Bounds on the lowest ²Σu⁺ and ⁴Σu⁺ levels of three electrons on four charges 3/4 (line with spacings R, 2R/3 and R, R = 2.5 bohr)

Three electrons move in the continuum around fixed point charges: X(1), X(2), X(3) and X(4) lie on a line in that order, with spacings R, 2R/3 and R, where R = 2.5. In atomic units Ĥ = h₁ + h₂ + h₃ + 1/r₁₂ + 1/r₁₃ + 1/r₂₃, with h = −∇²/2 − (3/4)/r_X(1) − (3/4)/r_X(2) − (3/4)/r_X(3) − (3/4)/r_X(4). Energies omit the Coulomb energy among the centres, (9/16)/1.667 + 2·(9/16)/2.5 + 2·(9/16)/4.167 + (9/16)/6.667 ≈ 1.142. The point group is D∞h, of whose rotations about the z axis only multiples of 45° are used to sort the states. In each of the sectors ²Σu⁺ (transforming like z) and ⁴Σu⁺, the levels are E₀ ≤ E₁ ≤ …, with each multiplet counted once. Enclose E₀.

Bounds are rounded outwards (lower ones and ρ down, upper ones up). Percentage gaps come from the printed numbers.

The states of h below −0.225 are counted by the eigenvalues above 1 of its Birman–Schwinger kernel. Expanding that in 1540 Sturmians, with a bound on the rest, shows that eigenvalue number 28 is at most 0.976, so there are only 27: 5×σg + 4×σu + 3×πu + 2×πg + 2×δg + δu + φu. Gaussian orbitals |i⟩ approximate those, and 2×πu + 2×σu + 2×σg + πg + δg more allow for correlation. Bounds on their residuals prove h ≥ Σ eᵢ|i⟩⟨i| − 0.225(1 − P), where P projects on all 39. These are the main ones used below, with their radius about the centre of charge, their mean inverse distance from each kind of centre (which shows where they sit) and their e:

orbital | √⟨r²⟩ | ⟨1/r_X(1)⟩ | ⟨1/r_X(2)⟩ | e
1σg | 1.76 | 0.33 | 0.80 | −1.2254
1σu | 2.99 | 0.46 | 0.47 | −0.9259
2σg | 3.65 | 0.51 | 0.38 | −0.7529
1πu | 3.21 | 0.26 | 0.39 | −0.6300
2σu | 4.2 | 0.36 | 0.45 | −0.5097
3σg | 4.4 | 0.23 | 0.30 | −0.4912
1πg | 4.5 | 0.26 | 0.27 | −0.4570
1δg | 5.0 | 0.19 | 0.24 | −0.3801
3σu | 5.9 | 0.26 | 0.21 | −0.3557
4σg | 6.9 | 0.21 | 0.21 | −0.3457

Without repulsion a configuration has its bare energy, the sum of its e. Bazley's projection restores part of the repulsion: by Cauchy–Schwarz, 1/r₁₂ is at least the operator that is (Q r₁₂ Q)⁻¹ on a set Q of orbital pairs and 0 elsewhere. One use of it is to split Ĥ into pairs, as half the sum of hᵢ + hⱼ + 2/rᵢⱼ. Each term is then above −1.615 (³Σu⁺) as a triplet and −1.651 (¹Σg⁺) as a singlet. That gives (3/4)(−1.615 − 1.651) ≥ −2.450 for doublets, which have on average 3/2 pairs of each kind, and (3/2)(−1.615) ≥ −2.423 for quartets, whose three pairs are all triplets. With the three projected repulsions kept together, a state with an electron outside P is only known to lie above the other two electrons' bound plus that electron's −0.225. That is a ceiling on the bounds, at −1.979 − 0.225 = −2.204 for doublets and −1.863 − 0.225 = −2.088 for quartets. With all pairs in Q, the sectors with the lowest bounds are:

sector | lowest configuration | bare | configurations | E₀ ≥
²Σu⁺ | (1σg)² 1σu | −1.2254 − 1.2254 − 0.9259 = −3.3767 | 1039 | −2.318
²Σg⁺ | (1σg)² 2σg | −1.2254 − 1.2254 − 0.7529 = −3.2037 | 1066 | −2.215
²Πu | (1σg)² 1πu | −1.2254 − 1.2254 − 0.6300 = −3.0808 | 1616 | ceiling
²Πg | (1σg)² 1πg | −1.2254 − 1.2254 − 0.4570 = −2.9078 | 1560 | ceiling
²Δg | (1σg)² 1δg | −1.2254 − 1.2254 − 0.3801 = −2.8309 | 1259 | ceiling
⁴Σu⁺ | 1σg 1σu 2σg | −1.2254 − 0.9259 − 0.7529 = −2.9042 | 440 | −2.136
⁴Πg | 1σg 1σu 1πu | −1.2254 − 0.9259 − 0.6300 = −2.7813 | 747 | ceiling
⁴Σg⁺ | 1σg 1σu 2σu | −1.2254 − 0.9259 − 0.5097 = −2.6610 | 432 | ceiling
⁴Πu | 1σg 1σu 1πg | −1.2254 − 0.9259 − 0.4570 = −2.6083 | 745 | ceiling
⁴Δu | 1σg 1σu 1δg | −1.2254 − 0.9259 − 0.3801 = −2.5314 | 564 | ceiling

The next bare energies in ²Σu⁺ are (1σg)² 2σu at −2.9605, 1σg 1σu 2σg at −2.9042 and (1σg)² 3σu at −2.8065. The next bare energies in ⁴Σu⁺ are 1σg 1σu 3σg at −2.6425, 1σg 1σu 4σg at −2.4970 and 1σg 2σg 2σu at −2.4880. With Q limited to pairs of the lowest orbitals (33 s in all), the ceiling and the first two levels' bounds are:

orbitals | ²Σu⁺ ceiling | E₀ ≥ | E₁ ≥ | ⁴Σu⁺ ceiling | E₀ ≥ | E₁ ≥
2 | −2.228 | −2.632 | −2.536 | −2.204 | −2.632 | −2.489
3 | −2.225 | −2.510 | −2.364 | −2.097 | −2.364 | −2.313
5 | −2.222 | −2.507 | −2.364 | −2.097 | −2.364 | −2.229
7 | −2.218 | −2.348 | −2.340 | −2.093 | −2.213 | −2.149
12 | −2.217 | −2.337 | −2.261 | −2.092 | −2.213 | −2.147
18 | −2.215 | −2.335 | −2.258 | −2.091 | −2.146 | ceiling
27 | −2.214 | −2.333 | ceiling | −2.091 | −2.145 | ceiling
33 | −2.208 | −2.327 | ceiling | −2.090 | −2.140 | ceiling
39 | −2.204 | −2.318 | ceiling | −2.088 | −2.136 | ceiling

For a normalized ψ of K symmetrized correlated Gaussians, λ = ⟨Ĥ⟩ is an upper bound and r = (Ĥ − λ)ψ is the residual. If λ < ρ ≤ E₁, then (Ĥ − E₀)(Ĥ − ρ) ≥ 0, which gives Temple's E₀ ≥ λ − ‖r‖²/(ρ − λ). Even with half its kinetic energy, h is certified to stay above −1.65. So with T the electrons' kinetic energy and any s > 0, Ĥ + c ≥ (T + s)/2 for c = 4.95 + s/2. Dividing the product by Ĥ + c discounts the residual's short wavelengths, and gives the weighted bound E₀ ≥ λ − μ(ρ + c)/(ρ − λ) for a certified μ ≥ 2⟨r|(T + s)⁻¹|r⟩. Both norms are rounded up far enough to cover the rounding of λ.

²Σu⁺ has ρ = −2.204, s = 1 and c = 5.45:

K | λ | ‖r‖² | μ | Temple's bound | weighted bound | seconds
4 | −2.250 | 0.439 | 0.0825 | −11.80 | −8.072 | 0.2
8 | −2.278 | 0.326 | 0.0398 | −6.69 | −4.024 | 0.6
16 | −2.292 | 0.235 | 0.0194 | −4.97 | −3.008 | 1.5
32 | −2.299 | 0.163 | 0.00741 | −4.02 | −2.553 | 4.0
64 | −2.3019 | 0.0981 | 0.00242 | −3.31 | −2.3822 | 13
128 | −2.3028 | 0.0528 | 0.000615 | −2.838 | −2.3231 | 53
256 | −2.30304 | 0.0250 | 0.000140 | −2.556 | −2.30763 | 200

In the last row ρ − λ = 0.09904, so the weighted bound subtracts 0.000140·3.246/0.09904 ≤ 0.00459.

⁴Σu⁺ has ρ = −2.088, s = 1 and c = 5.45:

K | λ | ‖r‖² | μ | Temple's bound | weighted bound | seconds
4 | −2.096 | 0.337 | 0.0421 | −44.3 | −19.789 | 0.1
8 | −2.115 | 0.275 | 0.0218 | −12.4 | −4.830 | 0.3
16 | −2.123 | 0.202 | 0.00898 | −7.90 | −2.986 | 0.9
32 | −2.1269 | 0.105 | 0.00305 | −4.83 | −2.3906 | 3.0
64 | −2.1280 | 0.0642 | 0.000923 | −3.74 | −2.2056 | 12
128 | −2.1284 | 0.0361 | 0.000215 | −3.022 | −2.1463 | 53
256 | −2.12848 | 0.0160 | 4.05×10⁻⁵ | −2.524 | −2.13185 | 220

In the last row ρ − λ = 0.04048, so the weighted bound subtracts 4.05×10⁻⁵·3.362/0.04048 ≤ 0.00337.

Here are the lower bounds together. In brackets is each one's gap to the best upper bound, relative to the ionization energy (the ion's ground energy, from a separate trial function, less this level's upper bound: −1.968 + 2.303 = 0.335 for ²Σu⁺) and the mean electron repulsion (0.710 for ⁴Σu⁺).

method | ²Σu⁺ | ⁴Σu⁺
bare | −3.3767 (320%) | −2.9042 (109%)
pairs | −2.450 (44%) | −2.423 (41%)
Bazley, 39 orbitals | −2.318 (4.5%) | −2.136 (1.1%)
Temple | −2.556 (76%) | −2.524 (56%)
weighted | −2.30763 (1.4%) | −2.13185 (0.47%)
E₀ ∈ | [−2.30763, −2.30304] | [−2.13185, −2.12848]

⁴Σu⁺ − ²Σu⁺ is in [0.17119, 0.17915], and the first row whose bound on ⁴Σu⁺ proves that order is "Bazley, 39 orbitals". Adding at most 1.142 for the centres puts ²Σu⁺ below −1.161, at least 0.317 below separated centres with one 1s electron on a charge 3/4, one 1s electron on another charge 3/4 and one 1s electron on another charge 3/4 (−9/32 − 9/32 − 9/32 = −0.84375), which is not the only way to break up. Adding at most 1.142 for the centres puts ⁴Σu⁺ below −0.986, at least 0.142 below separated centres with one 1s electron on a charge 3/4, one 1s electron on another charge 3/4 and one 1s electron on another charge 3/4. The lowest doublet is ²Σu⁺, as the same methods give ²Σg⁺ ≥ −2.215 and at least −2.204 in every other sector. The lowest quartet is ⁴Σu⁺, as the same methods give at least −2.088 in every other sector. The last trial functions have these means, which are not bounds (Σ runs over the electrons or their pairs, and equivalent centres are averaged):

state | kinetic energy | r₁₂ | Σ1/rᵢⱼ | Σ1/r_X(1) | Σ1/r_X(2)
²Σu⁺ | 1.026 | 4.29 | 0.879 | 1.197 | 1.608
⁴Σu⁺ | 1.263 | 5.07 | 0.710 | 1.262 | 1.472